Low levels of the Hulthén potential, bounded by tangent power laws

In the continuum in three dimensions, H = −½∇² + V(r) in atomic units, with V(r) = −0.05/(e^(0.05r) − 1). A level (n,ℓ) has n radial nodes and angular momentum ℓ. Bound (0,0), (0,1), (1,0), (0,2), (1,1), (2,0), (1,2), (2,1) and (3,0), with errors relative to each level's binding energy.

Bounds are rounded outwards (lower ones down, upper ones up). Errors and gaps come from the printed numbers.

Here V′ = 0.0025e^(0.05r)/(e^(0.05r) − 1)² is positive, and V″ = 0.000125(e^(0.05r) − 2e^(0.1r)/(e^(0.05r) − 1))/(e^(0.05r) − 1)². If V is a convex function of h(r), each tangent c + a h lies below V and bounds every level from below, by min–max. Concavity gives upper bounds. Any contact radius t is valid. The tables round the best t, and give the tangent's a and c, the level in the potential a h, and the bound that results. Errors are measured from the middle of the node count's intervals, in the last table.

For h = −1/r, rV″ + 2V′ = 0.000125(40 + r)e^(0.05r)/(e^(0.05r) − 1)² − 0.00025r e^(0.1r)/(e^(0.05r) − 1)³ is negative, so V is concave in h. Then a = 0.0025t²e^(0.05t)/(e^(0.05t) − 1)² and c = 0.0025(t e^(0.05t)/(e^(0.05t) − 1) − 20)/(e^(0.05t) − 1). The Coulomb levels give E ≤ c − 0.5a²/N², with N = n + ℓ + 1. This is best where t³V′ = 0.0025t³e^(0.05t)/(e^(0.05t) − 1)² equals N².
level | N | t | a | c | level of a h | upper | error
(0,0) | 1 | 1 | 0.999792 | 0.024583 | −0.499792 | −0.47520 | 0.024%
(0,1) | 2 | 4 | 0.996673 | 0.023336 | −0.124170 | −0.10083 | 0.21%
(1,0) | 2 | 4 | 0.996673 | 0.023336 | −0.124170 | −0.10083 | 0.41%
(0,2) | 3 | 9.2 | 0.98255 | 0.021194 | −0.053634 | −0.03244 | 0.96%
(1,1) | 3 | 9.2 | 0.98255 | 0.021194 | −0.053634 | −0.03244 | 2.2%
(2,0) | 3 | 9.2 | 0.98255 | 0.021194 | −0.053634 | −0.03244 | 2.8%
(1,2) | 4 | 17 | 0.9419 | 0.01808 | −0.02772 | −0.0096 | 10%
(2,1) | 4 | 17 | 0.9419 | 0.01808 | −0.02772 | −0.0096 | 13%
(3,0) | 4 | 17 | 0.9419 | 0.01808 | −0.02772 | −0.0096 | 15%

From below, V ≥ −1/r gives E ≥ −0.5/N²: −0.500 for (0,0), −0.125 for (0,1), −0.125 for (1,0), −0.0556 for (0,2), −0.0556 for (1,1), −0.0556 for (2,0), −0.0313 for (1,2), −0.0313 for (2,1) and −0.0313 for (3,0).

A validated node count gives the true levels. They are shown with the gap between the best bounds above, the uncertified mean radius, and the local power 1 + rV″/V′ there:
level | E between | envelope gap | ⟨r⟩ | power
(0,0) | −0.475313 and −0.475312 | 5.2% | 1.50 | −1.00
(0,1) | −0.101043 and −0.101042 | 24% | 5.03 | −1.01
(1,0) | −0.101251 and −0.101249 | 24% | 6.03 | −1.02
(0,2) | −0.032754 and −0.032753 | 71% | 10.7 | −1.05
(1,1) | −0.033165 and −0.033164 | 70% | 12.8 | −1.07
(2,0) | −0.033369 and −0.033368 | 69% | 13.8 | −1.08
(1,2) | −0.010668 and −0.010667 | 203% | 22.7 | −1.21
(2,1) | −0.011059 and −0.011058 | 196% | 24.8 | −1.25
(3,0) | −0.011251 and −0.011249 | 193% | 25.8 | −1.27

Of the eight steps between these levels in order of energy, the envelopes prove (0,0) < (1,0), (0,1) < (2,0) and (0,2) < (3,0). Concavity in −1/r itself (Baumgartner–Grosse–Martin) puts (1,0) below (0,1), (1,1) below (0,2), (2,0) below (1,1), (2,1) below (1,2) and (3,0) below (2,1), in fact by 0.00021, 0.00041, 0.00020, 0.00039 and 0.00019.